The first gap of a non-separable two-dimensional optical lattice, without searching the zone

An atom in the infinite continuum has H = −(∂x² + ∂y²) + V, of period 2π in each coordinate, with

V = −2.5 C₁ − 1.5 C₂ − 0.8 C₃ + 0.3 C₄
C₁ = cos x
C₂ = cos y
C₃ = cos x cos y
C₄ = cos x cos 3y

All quantities are dimensionless, and Eₙ(k) is the nth Bloch level. Bound Δ = min E₂(k) − max E₁(k).

Bounds are rounded outwards (lower ones down, upper ones up). Percentages and bounds on Δ come from the printed numbers.

First compare with separable potentials. For factors in [−1, 1], a product falls short of 1 by at most the sum of their shortfalls, and is at most the mean of their squares. Both bounds are exact at the origin:

−1 + cos x + cos y ≤ C₃ ≤ 1/2 + (1/4) cos 2x + (1/4) cos 2y
−1 + cos x + cos 3y ≤ C₄ ≤ 1/2 + (1/4) cos 2x + (1/4) cos 6y
V ≥ V₋ = −0.7 − 2.2 cos x − 0.2 cos 2x − 1.5 cos y − 0.2 cos 2y + 0.3 cos 3y
V ≤ V₊ = 0.95 − 3.3 cos x + 0.075 cos 2x − 2.3 cos y + 0.075 cos 6y

Their bands are sums of one-dimensional bands, whose edges are periodic or antiperiodic levels. Leaving out the constants:

axis | V₋: band 1 starts above | V₋: band 2 starts above | V₊: band 1 ends below
x | −1.293 | 0.612 | −2.049
y | −0.746 | 0.644 | −1.293

So E₁ ≤ 0.95 − 2.049 − 1.293 = −2.392 and, exciting along y, E₂ ≥ −0.7 − 1.293 + 0.644 = −1.349. That proves Δ ≥ 1.043.

Next put walls at x, y = ±π. Every Bloch state is allowed by free (Neumann) walls, and every state within hard (Dirichlet) walls obeys any Bloch condition. So at all k, E₂ is at least the second free level N₂, and E₁ at most the first hard level D₁. The box's states separate by parity. Term by term V ≥ −(2.5×1 + 1.5×1 + 0.8×1 + 0.3×1) = −5.1, and subdividing the cell proves V ≥ v = −4.52.

The factor cosⁿ(x/2) vanishes on the walls, and has ⟨−∂x²⟩ = n²/(8n − 4) and ⟨cos hx⟩ = n!²/[(n − h)!(n + h)!]. The product with n = 4 and 3 has kinetic energy 4/7 + 9/20, and ⟨C₁⟩ = 4/5, ⟨C₂⟩ = 3/4, ⟨C₃⟩ = 3/5 and ⟨C₄⟩ = 1/25. So D₁ ≤ −2.571, which with the bound from V₋ gives Δ ≥ 1.222.

N₂ is the least of the second all-even free level and the other parities' lowest ones. To see how one is bounded, take the lowest that is odd only in y.

function | kinetic energy t | mean square
f₁ = sin(y/2) | 0.25 | 1/2
f₂ = cos x sin(y/2) | 1.25 | 1/4
f₃ = sin(3y/2) | 2.25 | 1/2
f₄ = cos x sin(3y/2) | 3.25 | 1/4
f₅ = cos 2x sin(y/2) | 4.25 | 1/4
f₆ = cos 2x sin(3y/2) | 6.25 | 1/4
f₇ = sin(5y/2) | 6.25 | 1/2
f₈ = cos x sin(5y/2) | 7.25 | 1/4
f₉ = cos 2x sin(5y/2) | 10.25 | 1/4
f₁₀ = sin(7y/2) | 12.25 | 1/2
f₁₁ = cos x sin(7y/2) | 13.25 | 1/4
f₁₂ = cos 2x sin(7y/2) | 16.25 | 1/4

C₁f₁ = f₂
C₂f₁ = −(1/2) f₁ + (1/2) f₃
C₃f₁ = −(1/2) f₂ + (1/2) f₄
C₄f₁ = −(1/2) f₈ + (1/2) f₁₁
Vf₁ = 0.75 f₁ − 2.1 f₂ − 0.75 f₃ − 0.4 f₄ − 0.15 f₈ + 0.15 f₁₁
C₁f₂ = (1/2) f₁ + (1/2) f₅
C₂f₂ = −(1/2) f₂ + (1/2) f₄
C₃f₂ = −(1/4) f₁ + (1/4) f₃ − (1/4) f₅ + (1/4) f₆
C₄f₂ = −(1/4) f₇ − (1/4) f₉ + (1/4) f₁₀ + (1/4) f₁₂
Vf₂ = −1.05 f₁ + 0.75 f₂ − 0.2 f₃ − 0.75 f₄ − 1.05 f₅ − 0.2 f₆ − 0.075 f₇ − 0.075 f₉ + 0.075 f₁₀ + 0.075 f₁₂

Orthogonal to f₁ and f₂, H ≥ t + v ≥ 2.25 − 4.52 = −2.27. So E = −2.58 is a lower bound if the Schur complement of H − E on f₁ and f₂ is nonnegative. Each other function lowers that by at most the product of its couplings over t + v − E, which leaves 1/2 × [[a, b], [b, c]], with
a = 3.58 − 0.5625/0.31 − 0.08/1.31 − 0.01125/5.31 − 0.01125/11.31 ≥ 1.701
c = 2.29 − 0.04/0.31 − 0.28125/1.31 − 0.55125/2.31 − 0.025625/4.31 − 0.0028125/8.31 − 0.005625/10.31 − 0.0028125/14.31 ≥ 1.7
|b| = |−1.05 − 0.15/0.31 − 0.15/1.31| ≤ 1.649
As a > 0 and ac ≥ b², this level is at least −2.58. That is no better than the −1.349 from V₋.

In large bases of sines and cosines, Ritz's method and a Schur complement, with V ≥ −4.52 on the omitted functions, give:

walls | first function | its energy | lowest level | second level
free | 1 | 0 | [−2.599, −2.598] | [0.335, 0.336]
free | sin(y/2) | 1 | [−0.95850, −0.95849] | –
free | sin(x/2) | 1.5 | [−0.426, −0.425] | –
free | sin(x/2) sin(y/2) | 2.3 | [1.048, 1.049] | –
hard | cos(x/2) cos(y/2) | −1.7 | [−2.59288, −2.59287] | –

So N₂ ≥ −0.95850, from the sin(y/2) level, D₁ ≤ −2.59287, and Δ ≥ 1.63437. Conversely, E₂ ≤ −0.95849 at k = (0, 1/2) and E₁ ≥ −2.59288 at (1/2, 1/2), so Δ ≤ 1.63439. Reflected in the walls, a box's states are Bloch states, and here the walls lose nothing within the precision. Smaller bases, with at least one function for each level, fall short of that upper bound on Δ as follows.

kinetic energy up to | free functions | N₂ ≥ | D₁ ≤ | Δ ≥ | relative shortfall | time
1 | 6 | −3.78 | −1.69 | −2.09 | 228% | 8 ms
2.5 | 13 | −2.53 | −2.47 | −0.06 | 104% | 16 ms
5 | 22 | −1.14 | −2.54 | 1.40 | 14% | 14 ms
10 | 39 | −0.9653 | −2.5912 | 1.6259 | 0.52% | 14 ms
20 | 71 | −0.95853 | −2.59277 | 1.63424 | 0.0092% | 11 ms

Moving one pair of walls to 0 and 2π gives N₂ ≥ −2.598 and D₁ ≤ −0.417 for x; N₂ ≥ −2.594 and D₁ ≤ −0.956 for y. Each of these fails to separate the bands.